Diffusion coefficient of a two-lane exclusion process

Each site of an infinite chain is a rung, with no particle (0), one in the upper (U) or lower (L) lane, or both (2). Strings of adjacent sites change at these rates:
U0 ⇌ 0U: 2 both ways
UL ⇌ 02: 4 both ways
20 ⇌ LU: 4 both ways
2L ⇌ L2: 8 both ways
L0 ⇌ 0L: 1 both ways
LU ⇌ 02: 2 both ways
20 ⇌ UL: 2 both ways
2U ⇌ U2: 4 both ways
U ⇌ L: 1/2 forward, 2 back
In equilibrium the sites are independent, and 0, U, L, 2 have probabilities 2/9, 4/9, 1/9, 2/9. Particles are conserved, so there is no gap: if nothing else is conserved, hydrodynamics predicts that a wave of small wave number k relaxes at the rate Dk². Bound the Green–Kubo coefficient D.

Bounds are rounded outwards (lower ones down, upper ones up). Percentages come from the printed bounds, and the one after “at least” is rounded down.

The density is 1, and the particle number's variance per site is χ = 4/9. By the Varadhan–Spohn formula, Dχ is the infimum of ΣPc(d + δG)². The sum is over the forward moves, of probability P, rate c and particle displacement d, and δG is the change in any weighted count G of local patterns. G = 0 gives Dχ ≤ (8/81)(2) + (4/81)(4) + (4/81)(4) + (2/81)(8) + (2/81) + (4/81)(2) + (4/81)(2) + (8/81)(4) = 38/27, so D ≤ 19/6.

Upper bounds. Let N count a pattern, with * for any site. Scaling one count optimally removes b²/A, where b = ΣPc·d·δG and A = ΣPc·δG². For G = N(2L) − N(L2), the flux Pc splits by (d, δG), apart from (0, 0), as (0, −1): 28/729, (0, 1): 28/729, (1, −2): 584/6561, (1, −1): 296/2187, (1, 0): 6242/6561, (1, 1): 496/2187, (1, 2): 32/6561. The distinct gains from a pattern of up to 2 sites that contains no 0, alone or less its mirror image:
G | b | A | D ≤
N(UL) | 8/729 | 1654/2187 | 3.167
N(U2) | −16/729 | 3604/6561 | 3.165
N(L2) | 28/729 | 2192/6561 | 3.157
N(LU) − N(UL) | −16/729 | 1888/2187 | 3.166
N(2U) − N(U2) | 32/729 | 7256/6561 | 3.163
N(2L) − N(L2) | −56/729 | 5344/6561 | 3.151
Together, N(2L) − N(L2) and N(LU) − N(UL) have A = [[5344,3976], [3976,5664]]/6561 and b = (−56/729, −16/729). The weights −A⁻¹b = (0.158, −0.0854) remove b·A⁻¹b, and give D ≤ 3.144.

Lower bounds. Take other reversible rates a, of either sign, on the same moves, such that forward minus backward rates in a window equal h(window less its last site) − h(window less its first). Then ΣPa·δG = 0 for every G, and Cauchy–Schwarz gives Dχ ≥ (ΣPad)²/Σ(Pa²/c).
With each rule padded to 2 sites (an odd extra site goes on the right), take a = 5 for U0→0U, 9 for UL→02, 9 for 20→LU, 13 for 2L→L2, 1 for L0→0L, 5 for LU→02, 5 for 20→UL, 9 for 2U→U2, and otherwise 0. Then h = 5[U] + [L] + 14[2], where brackets test a pattern. So Dχ ≥ (28/9)²/(2273/324), and D ≥ 3.104.

Optimizing over all patterns, or all such rates, within a window:
sites | independent choices of a | D ≥ | D ≤ | seconds
2 | 4 | 3.105 | 3.1436 | 0.01
3 | 10 | 3.122 | 3.1401 | 0.07
4 | 51 | 3.1344 | 3.1392 | 0.9
5 | 192 | 3.1369 | – | 2

So 3.1369 ≤ D ≤ 3.1392, a width of 0.073% of the upper bound. The uncorrelated estimate G = 0 is too high by at least 0.87%. With the same rates at other densities (a on 4 sites, G on 3):
density | bound from G = 0 | D ≥ | D ≤
49/209 | 2.011 | 2.002 | 2.004
19/35 | 2.392 | 2.372 | 2.376
51/35 | 4.014 | 3.978 | 3.988
369/209 | 4.500 | 4.476 | 4.485